# A lower bound from local energies: one C–C π bond and two lone pairs of the molecule C1=CSC1

The molecule C₃H₄S (SMILES C1=CSC1, with its heavy atoms numbered from the left). Bond lengths in Å: C1–C2 1.33. We keep 6 electrons in 4 atom-centred combinations of RHF/cc-pVDZ orbitals, and freeze the other 32. They are 1 = sp(S), 2 = p(C1), 3 = p(C2), 4 = p(S). Only the Coulomb integrals (pp|qq) and the larger exchange integrals (pq|pq) are kept, and the mean field of the others is included in h. Off-diagonal elements of h that are smaller than 20 millihartree are dropped.

H = Σ h_pq E_pq + ½ Σ (pq|rs) (E_pq E_rs − δ_qr E_ps), where E_pq = a†_p↑ a_q↑ + a†_p↓ a_q↓. It is defined by these rounded integrals, in units of 10 millihartree, with h_pq = h_qp and (pq|rs) = (qp|rs) = (rs|pq). Any others are zero.
h11 = −250, h22 = −149, h33 = −173, h44 = −213, h23 = −16, h34 = −10
(11|11) = 58, (11|22) = 18, (11|33) = 23, (11|44) = 46, (22|22) = 60, (22|33) = 34, (22|44) = 21, (33|33) = 61, (33|44) = 26, (44|44) = 48
(14|14) = 9

Proved bounds are rounded outwards, and the gaps between them come from the printed numbers. Means, estimates and other approximate numbers below are rounded one at a time, so a list of them can miss its exact total in the last digit, and one that shows as zero may just be small. The bounds and gains that are used to compare choices come from unrounded coefficients, so a proof with rounded ones can differ from them. Choices that are combined are tuned again together, so their gains do not simply add.

The aim is to bound the lowest energy E with three up and three down electrons from below, using only a guess at the sizes of the ground state's amplitudes.

## A trial state

For an upper bound use a Gutzwiller state ψ. Start from the determinant with these molecular orbitals, given as unnormalized combinations of orbitals 1 to 4:
two electrons in each of (1, 0, 0, 0), (0, 5, 4, 0) and (0, −1, 1, 10)
Expand it in occupations of the original orbitals, and multiply each term by g_p for every doubly occupied p, with g = (1, 0.5, 0.9, 0.7).
Let z1 be the number of electrons in orbital 1 minus one, m1 its up electrons minus its down electrons, and so on. Summing exactly over the determinants of ψ gives, after rounding,
⟨z⟩ ≈ (1.00, −0.02, 0.08, 0.95)
⟨z²⟩ ≈ (1.00, 0.31, 0.33, 0.95)
The off-diagonal elements of h contribute −33.209 to its energy and the rest of H −756.637, both rounded up, so E ≤ −789.84.

## One square for each pair of determinants

Choose any positive number u_I for each determinant I. If H connects I and J by the element t, take the vector v = u_J |I⟩ ± u_I |J⟩, with the sign of t. The nonnegative operator |t| v v†/(u_I u_J) has that same element, and has |t| u_J/u_I and |t| u_I/u_J on its diagonal. Subtracting one of these for every such pair leaves a diagonal operator, with the values
e_I = H_II − Σ_J |H_IJ| u_J/u_I, summed over J ≠ I.
So E is at least the lowest of these local energies, which is Barta's inequality. The off-diagonal elements of H are the h_pq, for an electron that moves between p and q, and the exchange integrals (pq|pq), for two opposite spins that change places or a pair that moves. Measure the local energies from −766, the lowest H_II, and write a determinant by what each orbital holds.

Taking every u = 1 gives Gershgorin's bound.

The lowest local energies are those of these determinants, and of any with the same sum:
|2↑↓2⟩: 0 − 2·16 − 10 = −42
|2022⟩: 23 − 2·16 = −9
|2202⟩: 30 − 2·16 − 2·10 = −22
So E ≥ −766 − 42 = −808. The mean local energy, weighted by u², is about 35.94.
That mean is the energy of u itself when the signs are ignored, so no choice of u can give a bound above it.

## Improving the guess

Raising u for a determinant raises its own local energy and lowers its neighbours'. So u should grow where the local energy is lowest. Take u to be a product of factors g^f, like a Jastrow factor, where each f is a simple function of the occupations. These are the families to try:
- each orbital's charge: z1, z2, z3, z4
- Gutzwiller factors: z1², z2², z3², z4²
- spins across the strong hops: m2 m3, m3 m4
- charges across the strong hops: z2 z3, z3 z4
- both ends of a strong hop charged: z2² z3², z3² z4²
- other pairs of charges: z1 z2, z1 z3, z1 z4, z2 z4
- other coupled spins: m1 m4
A family is promising if it accounts for much of the variation in the local energy. So each round shows the share of its variance, weighted by u², that a least-squares fit gains from the family. But the bound depends only on the lowest local energies, so a family helps only if it tells those determinants from their neighbours. The last column is the lowest local energy with that family added, when all the g are tuned to make it highest (computed, not proved). We take the best by that column, for up to four rounds. After each choice we tune the g with a preference for values near 1, round them, and then adjust them in steps of 0.01 to raise the bound. That preference, as well as the rounding, can leave the bound below the value in the table.

## Round 1

| family | share of the variance | lowest local energy |
| --- | --- | --- |
| each orbital's charge | 95% | −34.1 |
| Gutzwiller factors | 55% | −24.8 |
| spins across the strong hops | 32% | −28.4 |
| charges across the strong hops | 68% | −32.5 |
| both ends of a strong hop charged | 27% | −35.4 |
| other pairs of charges | 83% | −34.1 |
| other coupled spins | 27% | −42.0 |

Take Gutzwiller factors. Tuning, rounding and adjusting the g gives
u = 0.86^(z2²) · 0.8^(z3²) · 2.94^(z4²)

The lowest local energies are those of these determinants, and of any with the same sum, where the ratios are shown rounded:
|2↑2↓⟩: 29 − 10·3.675 − 16·1.075 ≈ −24.95
|2202⟩: 30 − 32·1.4535 − 20·0.4252 ≈ −25.02
|22↑↓⟩: 37 − 20·2.352 − 16·0.930 ≈ −24.92
So E ≥ −766 − 25.02 = −791.02. The mean local energy, weighted by u², is about 27.90.

## Round 2

| family | share of the variance | lowest local energy |
| --- | --- | --- |
| each orbital's charge | 58% | −23.9 |
| spins across the strong hops | 1% | −24.8 |
| charges across the strong hops | 54% | −23.9 |
| both ends of a strong hop charged | 1% | −24.8 |
| other pairs of charges | 57% | −23.9 |
| other coupled spins | 1% | −24.8 |

Take each orbital's charge. Tuning, rounding and adjusting the g gives
u = 0.72^(z2²) · 0.93^(z3²) · 1.34^(z4²) · 0.7^(z2) · 0.71^(z3) · 2.01^(z4)

The lowest local energies are those of these determinants, and of any with the same sum, where the ratios are shown rounded:
|2022⟩: 23 − 32·1.4724 ≈ −24.12
|2↑2↓⟩: 29 − 10·4.079 − 16·0.763 ≈ −24.00
|2202⟩: 30 − 32·1.5148 − 20·0.2834 ≈ −24.14
So E ≥ −766 − 24.15 = −790.15. The mean local energy, weighted by u², is about 4.50.

## Round 3

| family | share of the variance | lowest local energy |
| --- | --- | --- |
| spins across the strong hops | 0% | −23.9 |
| charges across the strong hops | 0% | −23.9 |
| both ends of a strong hop charged | 0% | −23.9 |
| other pairs of charges | 0% | −23.9 |
| other coupled spins | 0% | −23.9 |

None of these beats the previous table's best by more than 2 millihartree, so stop.

## Where the slack is

The bound is about 0.31 below the upper bound. In ψ the squares account for 0.10 of that, and local energies above the lowest for 0.21. A perfect u would give about −789.89 (computed, not proved), which is the lowest energy if every off-diagonal element of H is made negative. That is E itself, to these digits, so the fermions' signs cost nothing here.

## Result

So −790.15 ≤ E ≤ −789.84 is proved for this Hamiltonian. The window is 0.31 wide (about 3.1 millihartree). Diagonalizing in floating point gives E ≈ −789.89, which isn't part of the proof.

# The same method for 4 electrons in 5 orbitals of the molecule CC=BO

The molecule C₂H₅BO (SMILES CC=BO, with its heavy atoms numbered from the left). Bond lengths in Å: C2–B 1.39; B–O 1.30. We keep 4 electrons in 5 atom-centred combinations of RHF/6-31G orbitals, and freeze the other 26. They are 1 = sp(B→O), 2 = sp(O→B), 3 = p(C2), 4 = p(B), 5 = p′(B). Only the Coulomb integrals (pp|qq) and the larger exchange integrals (pq|pq) are kept, and the mean field of the others is included in h. Off-diagonal elements of h that are smaller than 30 millihartree are dropped.

H = Σ h_pq E_pq + ½ Σ (pq|rs) (E_pq E_rs − δ_qr E_ps), where E_pq = a†_p↑ a_q↑ + a†_p↓ a_q↓. It is defined by these rounded integrals, in units of 10 millihartree, with h_pq = h_qp and (pq|rs) = (qp|rs) = (rs|pq). Any others are zero.
h11 = −151, h22 = −232, h33 = −115, h44 = −133, h55 = −135, h12 = −58, h34 = −16
(11|11) = 61, (11|22) = 55, (11|33) = 27, (11|44) = 48, (11|55) = 48, (22|22) = 112, (22|33) = 22, (22|44) = 40, (22|55) = 44, (33|33) = 60, (33|44) = 31, (33|55) = 30, (44|44) = 50, (44|55) = 44, (55|55) = 48
(14|14) = 6, (15|15) = 6

The aim is to bound the lowest energy E with two up and two down electrons from below, using only a guess at the sizes of the ground state's amplitudes.

## A trial state

For an upper bound use a Gutzwiller state ψ. Start from the determinant with these molecular orbitals, given as unnormalized combinations of orbitals 1 to 5:
two electrons in each of (3, 5, 0, 0, 0) and (0, 0, 4, 3, 0)
Expand it in occupations of the original orbitals, and multiply each term by g_p for every doubly occupied p, with g = (0.9, 0.9, 0.7, 0.7, 1).
Summing exactly over the determinants of ψ gives, after rounding,
⟨z⟩ ≈ (−0.43, 0.43, 0.19, −0.19, −1.00)
⟨z²⟩ ≈ (0.56, 0.56, 0.36, 0.36, 1.00)
The off-diagonal elements of h contribute −133.87 to its energy and the rest of H −415.33, both rounded up, so E ≤ −549.20.

## One square for each pair of determinants

The off-diagonal elements of H are the h_pq, for an electron that moves between p and q, and the exchange integrals (pq|pq), for two opposite spins that change places or a pair that moves. Measure the local energies from −445, the lowest H_II, and write a determinant by what each orbital holds.

Taking every u = 1 gives Gershgorin's bound.

The lowest local energies are those of these determinants, and of any with the same sum:
|02↑↓0⟩: 0 − 2·58 − 2·16 = −148
|02↑0↓⟩: 5 − 2·58 − 16 = −127
|02200⟩: 11 − 2·58 − 2·16 = −137
So E ≥ −445 − 148 = −593. The mean local energy, weighted by u², is about −8.08.

## Improving the guess

Take u to be a product of factors g^f, like a Jastrow factor, where each f is a simple function of the occupations. These are the families to try:
- each orbital's charge: z1, z2, z3, z4, z5
- Gutzwiller factors: z1², z2², z3², z4², z5²
- spins across the strong hops: m1 m2
- charges across the strong hops: z1 z2
- both ends of a strong hop charged: z1² z2²
- other pairs of charges: z1 z4, z1 z5, z2 z4, z2 z5, z4 z5
- other coupled spins: m1 m4, m1 m5, m3 m4
The last column is the lowest local energy with that family added, when all the g are tuned to make it highest (computed, not proved).

## Round 1

| family | share of the variance | lowest local energy |
| --- | --- | --- |
| each orbital's charge | 56% | −121.1 |
| Gutzwiller factors | 20% | −128.5 |
| spins across the strong hops | 22% | −134.3 |
| charges across the strong hops | 33% | −133.5 |
| both ends of a strong hop charged | 2% | −133.5 |
| other pairs of charges | 17% | −121.1 |
| other coupled spins | 10% | −143.0 |

Take each orbital's charge. Tuning, rounding and adjusting the g gives
u = 0.88^(z1) · 1.15^(z2)

The lowest local energies are those of these determinants, and of any with the same sum, where the ratios are shown rounded:
|02↑↓0⟩: 0 − 116·0.76522 − 32·1.00000 ≈ −120.77
|↑↓↓↑0⟩: 31 − 58·1.307 − 58·0.765 − 32·1.000 ≈ −121.18
|↑↓↑↓0⟩: 37 − 58·1.307 − 58·0.765 − 38·1.000 ≈ −121.18
So E ≥ −445 − 121.18 = −566.18. The mean local energy, weighted by u², is about −17.58.

## Round 2

| family | share of the variance | lowest local energy |
| --- | --- | --- |
| Gutzwiller factors | 10% | −106.7 |
| spins across the strong hops | 19% | −114.3 |
| charges across the strong hops | 17% | −114.4 |
| both ends of a strong hop charged | 1% | −114.3 |
| other pairs of charges | 16% | −121.1 |
| other coupled spins | 11% | −111.2 |

Take Gutzwiller factors. Tuning, rounding and adjusting the g gives
u = 0.96^(z1) · 1.51^(z2) · 1.29^(z3) · 1.03^(z4) · 0.52^(z5) · 0.95^(z1²) · 0.94^(z2²) · 0.85^(z3²) · 0.85^(z4²)

The lowest local energies are those of these determinants, and of any with the same sum, where the ratios are shown rounded:
|02200⟩: 11 − 116·0.712 − 32·1.105 ≈ −106.95
|↑↓↓↑0⟩: 31 − 58·1.4046 − 58·0.5677 − 16·0.9049 − 16·0.5769 ≈ −107.10
|↑↓↑↓0⟩: 37 − 58·1.4046 − 58·0.5677 − 16·0.9049 − 16·0.5769 − 6·1.0000 ≈ −107.10
So E ≥ −445 − 107.11 = −552.11. The mean local energy, weighted by u², is about −45.32.

## Round 3

| family | share of the variance | lowest local energy |
| --- | --- | --- |
| spins across the strong hops | 36% | −106.7 |
| charges across the strong hops | 46% | −105.7 |
| both ends of a strong hop charged | 15% | −106.7 |
| other pairs of charges | 48% | −105.7 |
| other coupled spins | 29% | −105.4 |

Take other coupled spins. Tuning, rounding and adjusting the g gives
u = 0.96^(z1) · 1.52^(z2) · 1.29^(z3) · 1.02^(z4) · 0.52^(z5) · 0.95^(z1²) · 0.95^(z2²) · 1.32^(z3²) · 1.32^(z4²) · 1.02^(m1 m4) · 0.41^(m3 m4)

The lowest local energies are those of these determinants, and of any with the same sum, where the ratios are shown rounded:
|↑↓↑↓0⟩: 37 − 58·1.4575 − 58·0.5814 − 16·0.9216 − 16·0.5762 − 6·0.1681 ≈ −106.23
|02020⟩: 37 − 116·0.6998 − 32·1.7703 − 6·0.8858 ≈ −106.14
|↑↓200⟩: 45 − 58·1.42896 − 58·0.57000 − 16·1.12896 − 16·1.08512 ≈ −106.36
So E ≥ −445 − 106.37 = −551.37. The mean local energy, weighted by u², is about −62.63.

## Round 4

| family | share of the variance | lowest local energy |
| --- | --- | --- |
| spins across the strong hops | 7% | −105.4 |
| charges across the strong hops | 45% | −104.4 |
| both ends of a strong hop charged | 7% | −105.4 |
| other pairs of charges | 47% | −104.4 |

Take other pairs of charges. Tuning, rounding and adjusting the g gives
u = 1.05^(z1) · 1.48^(z2) · 1.01^(z3) · 1.08^(z4) · 0.56^(z5) · 0.94^(z1²) · 0.94^(z2²) · 1.3^(z3²) · 1.34^(z4²) · 1.02^(m1 m4) · 0.41^(m3 m4) · 1.68^(z1 z4) · 1.45^(z1 z5) · 1.69^(z2 z4) · 1.27^(z2 z5) · 1.42^(z4 z5)

The lowest local energies are those of these determinants, and of any with the same sum, where the ratios are shown rounded:
|02↑↓0⟩: 0 − 58·0.71731 − 58·0.68946 − 16·0.94285 − 16·0.54103 ≈ −105.33
|02↑0↓⟩: 5 − 116·0.8077 − 16·1.0436 ≈ −105.39
|20200⟩: 142 − 116·1.8105 − 32·1.0481 − 6·0.3862 − 6·0.2468 ≈ −105.36
So E ≥ −445 − 105.4 = −550.4. The mean local energy, weighted by u², is about −70.86.

## Where the slack is

The bound is about 1.20 below the upper bound. In ψ the squares account for 0.48 of that, and local energies above the lowest for 0.72. A perfect u would give about −549.36 (computed, not proved), which is the lowest energy if every off-diagonal element of H is made negative. That is E itself, to these digits, so the fermions' signs cost nothing here.

## Result

So −550.40 ≤ E ≤ −549.20 is proved for this Hamiltonian. The window is 1.20 wide (about 12 millihartree). Diagonalizing in floating point gives E ≈ −549.36, which isn't part of the proof.

# The same method for 6 electrons in 6 orbitals of the cation C=[C+]C(=N)F

The cation C₃H₃FN⁺ (SMILES C=[C+]C(=N)F, with its heavy atoms numbered from the left). It lies in the xy plane. Bond lengths in Å: C1–C2 1.27; C3–N 1.25. We keep 6 electrons in 6 atom-centred combinations of RHF/6-31G* orbitals, and freeze the other 30. They are 1 = sp(N), 2 = pz(C1), 3 = pz(C2), 4 = pz(C3), 5 = pz(N), 6 = p(C2). Only the Coulomb integrals (pp|qq) and the larger exchange integrals (pq|pq) are kept, and the mean field of the others is included in h.

H = Σ h_pq E_pq + ½ Σ (pq|rs) (E_pq E_rs − δ_qr E_ps), where E_pq = a†_p↑ a_q↑ + a†_p↓ a_q↓. It is defined by these rounded integrals, in units of 10 millihartree, with h_pq = h_qp and (pq|rs) = (qp|rs) = (rs|pq). Any others are zero.
h11 = −281, h22 = −167, h33 = −211, h44 = −221, h55 = −270, h66 = −207, h16 = 11, h23 = −17, h24 = 3, h34 = −14, h45 = −18
(11|11) = 73, (11|22) = 15, (11|33) = 21, (11|44) = 34, (11|55) = 63, (11|66) = 23, (22|22) = 63, (22|33) = 35, (22|44) = 19, (22|55) = 16, (22|66) = 36, (33|33) = 65, (33|44) = 32, (33|55) = 23, (33|66) = 57, (44|44) = 65, (44|55) = 37, (44|66) = 32, (55|55) = 71, (55|66) = 24, (66|66) = 61
(15|15) = 6, (36|36) = 3

The aim is to bound the lowest energy E with three up and three down electrons from below, using only a guess at the sizes of the ground state's amplitudes.

## A trial state

For an upper bound use a Gutzwiller state ψ. Start from the determinant with these molecular orbitals, given as unnormalized combinations of orbitals 1 to 6:
two electrons in each of (50, 0, 0, 0, 0, −9), (0, 10, 9, 2, 0, 0) and (0, −9, 3, 30, 50, 0)
Expand it in occupations of the original orbitals, and multiply each term by g_p for every doubly occupied p, with g = (0.7, 0.5, 0.95, 0.95, 0.45, 0.7).
Summing exactly over the determinants of ψ gives, after rounding,
⟨z⟩ ≈ (0.88, −0.11, 0.12, −0.09, 0.07, −0.88)
⟨z²⟩ ≈ (0.88, 0.33, 0.36, 0.33, 0.31, 0.88)
The off-diagonal elements of h contribute −80.17 to its energy and the rest of H −912.19, both rounded up, so E ≤ −992.36.

## One square for each pair of determinants

The off-diagonal elements of H are the h_pq, for an electron that moves between p and q, and the exchange integrals (pq|pq), for two opposite spins that change places or a pair that moves. Measure the local energies from −936, the lowest H_II, and write a determinant by what each orbital holds.

Taking every u = 1 gives Gershgorin's bound.

The lowest local energies are those of these determinants, and of any with the same sum:
|2↑↓↑↓0⟩: 0 − 2·18 − 2·17 − 2·14 − 2·11 = −120
|2↑↓↓↑0⟩: 0 − 2·18 − 2·17 − 2·11 − 2·3 = −98
|202↑↓0⟩: 18 − 2·18 − 2·17 − 2·11 − 14 − 2·3 = −94
So E ≥ −936 − 120 = −1056. The mean local energy, weighted by u², is about 16.36.

## Improving the guess

Take u to be a product of factors g^f, like a Jastrow factor, where each f is a simple function of the occupations. These are the families to try:
- each orbital's charge: z1, z2, z3, z4, z5, z6
- Gutzwiller factors: z1², z2², z3², z4², z5², z6²
- spins across the strong hops: m1 m6, m2 m3, m3 m4, m4 m5
- charges across the strong hops: z1 z6, z2 z3, z3 z4, z4 z5
- both ends of a strong hop charged: z1² z6², z2² z3², z3² z4², z4² z5²
- other pairs of charges: z1 z4, z1 z5, z2 z6, z3 z6, z4 z6, z5 z6
- other coupled spins: m1 m5, m2 m4, m3 m6
The last column is the lowest local energy with that family added, when all the g are tuned to make it highest (computed, not proved).

## Round 1

| family | share of the variance | lowest local energy |
| --- | --- | --- |
| each orbital's charge | 66% | −104.0 |
| Gutzwiller factors | 10% | −95.5 |
| spins across the strong hops | 6% | −89.2 |
| charges across the strong hops | 5% | −99.0 |
| both ends of a strong hop charged | 5% | −99.4 |
| other pairs of charges | 11% | −120.0 |
| other coupled spins | 0% | −108.3 |

Take spins across the strong hops. Tuning, rounding and adjusting the g gives
u = 1.65^(m1 m6) · 0.84^(m2 m3) · 0.89^(m3 m4) · 0.95^(m4 m5)

The lowest local energies are those of these determinants, and of any with the same sum, where the ratios are shown rounded:
|2↑↓↓↑0⟩: 0 − 36·1.0674 − 34·0.9438 − 22·0.6061 − 6·0.8966 ≈ −89.23
|202↑↓0⟩: 18 − 53·0.9500 − 17·1.3376 − 17·1.0595 − 22·0.6061 − 3·1.0000 ≈ −89.43
|↑↓↑02↓⟩: 34 − 48·0.8400 − 22·1.6500 − 18·1.1827 − 18·0.9368 − 3·1.9210 − 3·0.9438 ≈ −89.37
So E ≥ −936 − 89.44 = −1025.44. The mean local energy, weighted by u², is about 18.13.

## Round 2

| family | share of the variance | lowest local energy |
| --- | --- | --- |
| each orbital's charge | 68% | −76.1 |
| Gutzwiller factors | 9% | −84.8 |
| charges across the strong hops | 7% | −80.8 |
| both ends of a strong hop charged | 5% | −81.7 |
| other pairs of charges | 11% | −86.1 |
| other coupled spins | 1% | −86.1 |

Take each orbital's charge. Tuning, rounding and adjusting the g gives
u = 0.91^(m1 m6) · 0.78^(m2 m3) · 0.9^(m3 m4) · 0.83^(m4 m5) · 1.89^(z1) · 0.9^(z2) · 1.01^(z3) · 0.86^(z4) · 0.68^(z6)

The lowest local energies are those of these determinants, and of any with the same sum, where the ratios are shown rounded:
|2↑↓↑↓0⟩: 0 − 18·0.869 − 17·0.788 − 18·0.642 − 17·0.626 − 14·0.684 − 22·0.395 − 14·0.496 ≈ −76.45
|2↑↓↓↑0⟩: 0 − 18·1.0724 − 17·0.9726 − 18·0.7931 − 17·0.7723 − 22·0.3954 − 3·0.7528 − 3·0.6874 ≈ −76.26
|↑↑↓02↓⟩: 31 − 11·2.5293 − 18·1.1513 − 18·0.9325 − 17·0.8753 − 17·0.6950 − 14·0.6642 − 11·0.3274 − 3·0.8281 ≈ −76.41
So E ≥ −936 − 76.45 = −1012.45. The mean local energy, weighted by u², is about −28.34.

## Round 3

| family | share of the variance | lowest local energy |
| --- | --- | --- |
| Gutzwiller factors | 9% | −73.7 |
| charges across the strong hops | 18% | −71.9 |
| both ends of a strong hop charged | 3% | −72.5 |
| other pairs of charges | 18% | −73.2 |
| other coupled spins | 1% | −74.4 |

Take charges across the strong hops. Tuning, rounding and adjusting the g gives
u = 0.55^(m1 m6) · 0.71^(m2 m3) · 0.92^(m3 m4) · 0.71^(m4 m5) · 1.75^(z1) · 0.91^(z2) · 1.01^(z3) · 0.94^(z4) · 1.18^(z5) · 0.58^(z6) · 0.66^(z1 z6) · 0.95^(z2 z3) · 0.98^(z3 z4) · 0.9^(z4 z5)

The lowest local energies are those of these determinants, and of any with the same sum, where the ratios are shown rounded:
|2↑↓↑↓0⟩: 0 − 18·0.9111 − 17·0.7631 − 17·0.6195 − 18·0.5782 − 22·0.3977 − 14·0.5085 − 14·0.4404 ≈ −72.35
|202↑↓0⟩: 18 − 17·1.3104 − 17·1.1091 − 18·1.0105 − 18·0.6159 − 14·0.6278 − 22·0.3977 − 3·0.6663 − 3·0.1296 ≈ −72.33
|↑↑↓02↓⟩: 31 − 11·2.514 − 18·1.098 − 18·0.929 − 17·0.846 − 17·0.660 − 14·0.595 − 11·0.276 − 3·0.717 ≈ −72.26
So E ≥ −936 − 72.35 = −1008.35. The mean local energy, weighted by u², is about −42.93.

## Round 4

| family | share of the variance | lowest local energy |
| --- | --- | --- |
| Gutzwiller factors | 18% | −67.8 |
| both ends of a strong hop charged | 11% | −71.5 |
| other pairs of charges | 23% | −67.6 |
| other coupled spins | 3% | −69.5 |

Take other pairs of charges. Tuning, rounding and adjusting the g gives
u = 0.69^(m1 m6) · 0.74^(m2 m3) · 0.88^(m3 m4) · 0.76^(m4 m5) · 2.05^(z1) · 0.9^(z2) · 0.96^(z3) · 0.87^(z4) · 1.39^(z5) · 0.47^(z6) · 0.86^(z1 z6) · 1.04^(z2 z3) · 0.85^(z3 z4) · 1.05^(z4 z5) · 1.22^(z1 z4) · 0.84^(z1 z5) · 1.08^(z2 z6) · 0.96^(z3 z6) · 1.24^(z4 z6) · 1.21^(z5 z6)

The lowest local energies are those of these determinants, and of any with the same sum, where the ratios are shown rounded:
|2↑↓↓↑0⟩: 0 − 18·0.927 − 17·0.970 − 18·0.730 − 17·0.674 − 22·0.286 − 3·0.656 − 3·0.622 ≈ −67.90
|2↑↑↓↓0⟩: 0 − 14·2.1506 − 14·1.5757 − 22·0.2858 − 3·1.6072 − 3·1.5233 ≈ −67.85
|202020⟩: 37 − 36·1.04 − 34·1.00 − 28·0.90 − 22·0.36 − 3·0.11 ≈ −67.89
So E ≥ −936 − 67.9 = −1003.9. The mean local energy, weighted by u², is about −38.19.

## Where the slack is

The bound is about 11.54 below the upper bound. In ψ the squares account for 7.64 of that, and local energies above the lowest for 3.89. Rounding accounts for the remaining 0.01. A perfect u would give about −994.91 (computed, not proved), which is the lowest energy if every off-diagonal element of H is made negative. The rest of the way to E is the price of ignoring the signs, which can't all be favourable around every loop of moves.

## Result

So −1003.90 ≤ E ≤ −992.36 is proved for this Hamiltonian. The window is 11.54 wide (about 115 millihartree). Diagonalizing in floating point gives E ≈ −993.29, which isn't part of the proof.